29 particles with the Riesz repulsion 1/r⁹ in a periodic 3D cell

29 identical classical particles lie in a periodic cell of volume 29, which is a cube. They and their images interact by v(r) = 1/r⁹. Enclose e₀, the least value of the energy per particle e.

Bounds are rounded outwards (lower ones down, upper ones up). Gaps come from the printed bounds.

The edges are 3.072, 3.072, 3.072, and the wave exp(2πik·x) with indices (n₁ n₂ n₃) has k² = q/9.439, where q = n₁² + n₂² + n₃². Take Ewald's split v = s + w with s = ∫ exp(−τr²) τ^(7/2) dτ/Γ(9/2) over τ > π, and let a hat denote the Fourier transform. Then e = b + ½ Σ s(r) + ½ Σ m ŵ(k). The first sum is over a particle's partners and images, averaged over particles, and the second over k ≠ 0, with m = |Σ exp(2πik·x)|²/841. The constant is b = [ŵ(0) − w(0)]/2 = 0.8246. Both sums are nonnegative, so e₀ ≥ 0.82.

A Bravais lattice fits if its reciprocal basis has integer indices with determinant ±29. The best found are:
basis | q | first three r (partners) | ½ Σ s | ½ Σ m ŵ | e, at most
(1 2 2) (3 1 −1) (2 −3 0) | 9, 11, 13 | 1.005 (2), 1.065 (2), 1.126 (2) | 1.4897 | 0.2555 | 2.570
(1 0 3) (3 −1 0) (1 3 1) | 10, 10, 11 | 1.011 (2), 1.027 (2), 1.111 (2) | 1.586 | 0.259 | 2.670
(2 2 −1) (1 0 3) (1 −3 −1) | 9, 10, 11 | 0.999 (2), 1.005 (2), 1.091 (2) | 1.808 | 0.279 | 2.912
(2 −1 −2) (1 0 3) (1 3 −2) | 9, 10, 14 | 0.911 (2), 1.136 (2), 1.146 (2) | 2.39 | 0.29 | 3.51
The best of 304 numerical descents is lower by 0.078. A particle's nearest partners average 0.069 at 0.98, 0.14 at 1.00, 2.97 at 1.01–1.07, 4.69 at 1.08–1.15, 2.48 at 1.17–1.22 and 0.28 at 1.23–1.24, and its verified energy gives e₀ ≤ 2.492.

Following Delsarte and Yudin, move a function g(x) = Σ g_k cos(2πk·x)/29 from the first sum to the second. Both stay nonnegative if g lies below s summed over images and g_k ≥ −ŵ(k), and the bound rises by [g₀ − g(0)]/2. Linear programs find g, and Taylor bounds on boxes prove the inequality. Gaps are relative to the 1.67 between b and the upper bound. Unused waves have g_k = 0, so their ½ Σ m ŵ is dropped, which is listed for the best trial on the same scale. The relaxed (dual) optimum can give an unused wave an impossible m ≤ −0.002, and the first with k² < 5.5 is named.
q up to | waves | lower bound | gap | dropped | violated | seconds
3 | 26 | 0.96 | 92% | 15% | m(2 0 0) = −0.74 | 0.1
6 | 80 | 1.752 | 44% | 15% | m(2 2 0) = −0.15 | 0.3
11 | 170 | 1.971 | 31% | 5.0% | m(3 2 2) = −0.11 | 0.4
22 | 460 | 2.138 | 21% | under 0.1% | m(4 2 2) = −0.064 | 0.9
34 | 846 | 2.171 | 19% | under 0.1% | m(4 4 2) = −0.033 | 1.6
46 | 1356 | 2.171 | 19% | under 0.1% | m(5 4 3) = −0.0097 | 2.7
So 2.171 ≤ e₀ ≤ 2.492.

Some waves of the best certificate, with m averaged over those related by symmetry (uncertified; 0 means zero within the solvers' tolerance):
indices | number | q | k | ŵ | ŵ + g_k | m, relaxed | m, trial
(1 0 0) | 6 | 1 | 0.325 | 3.08 | 8.74 | 0 | 2×10⁻⁵
(1 1 0) | 12 | 2 | 0.460 | 1.97 | 5.78 | 0 | 2×10⁻⁵
(1 1 1) | 8 | 3 | 0.564 | 1.28 | 3.75 | 0 | 4×10⁻⁵
(2 0 0) | 6 | 4 | 0.651 | 0.842 | 2.49 | 0 | 5×10⁻⁶
(2 1 0) | 24 | 5 | 0.728 | 0.558 | 1.46 | 0 | 0.0003
(2 1 1) | 24 | 6 | 0.797 | 0.373 | 0.851 | 0 | 0.0012
(2 2 0) | 12 | 8 | 0.921 | 0.169 | 0.16 | 0 | 0.0058
(2 2 1) | 24 | 9 | 0.976 | 0.114 | 0.089 | 0 | 0.022
(3 0 0) | 6 | 9 | 0.976 | 0.114 | 0.024 | 0 | 0.0066
(3 1 0) | 24 | 10 | 1.029 | 0.0777 | 0 | 0.0065 | 0.038
(3 1 1) | 24 | 11 | 1.080 | 0.0530 | 0 | 0.18 | 0.13
(2 2 2) | 8 | 12 | 1.128 | 0.0362 | 0 | 0.22 | 0.16
(3 2 0) | 24 | 13 | 1.174 | 0.0248 | 0 | 0.16 | 0.11
(3 2 1) | 48 | 14 | 1.218 | 0.0170 | 0 | 0.054 | 0.055
(4 0 0) | 6 | 16 | 1.302 | 0.00808 | 0 | 0.20 | 0.0021
(4 2 1) | 48 | 21 | 1.492 | 0.00128 | 0.028 | 0 | 0.041
Over all waves, and from unrounded values, the trial's ½ Σ (ŵ + g_k) m is 37% of the gap, with 9% from (4 2 1), and its pairs' s − g is the rest.

The infinite fcc crystal has e = 2.208. That lies within the enclosure, so no frustration is proved.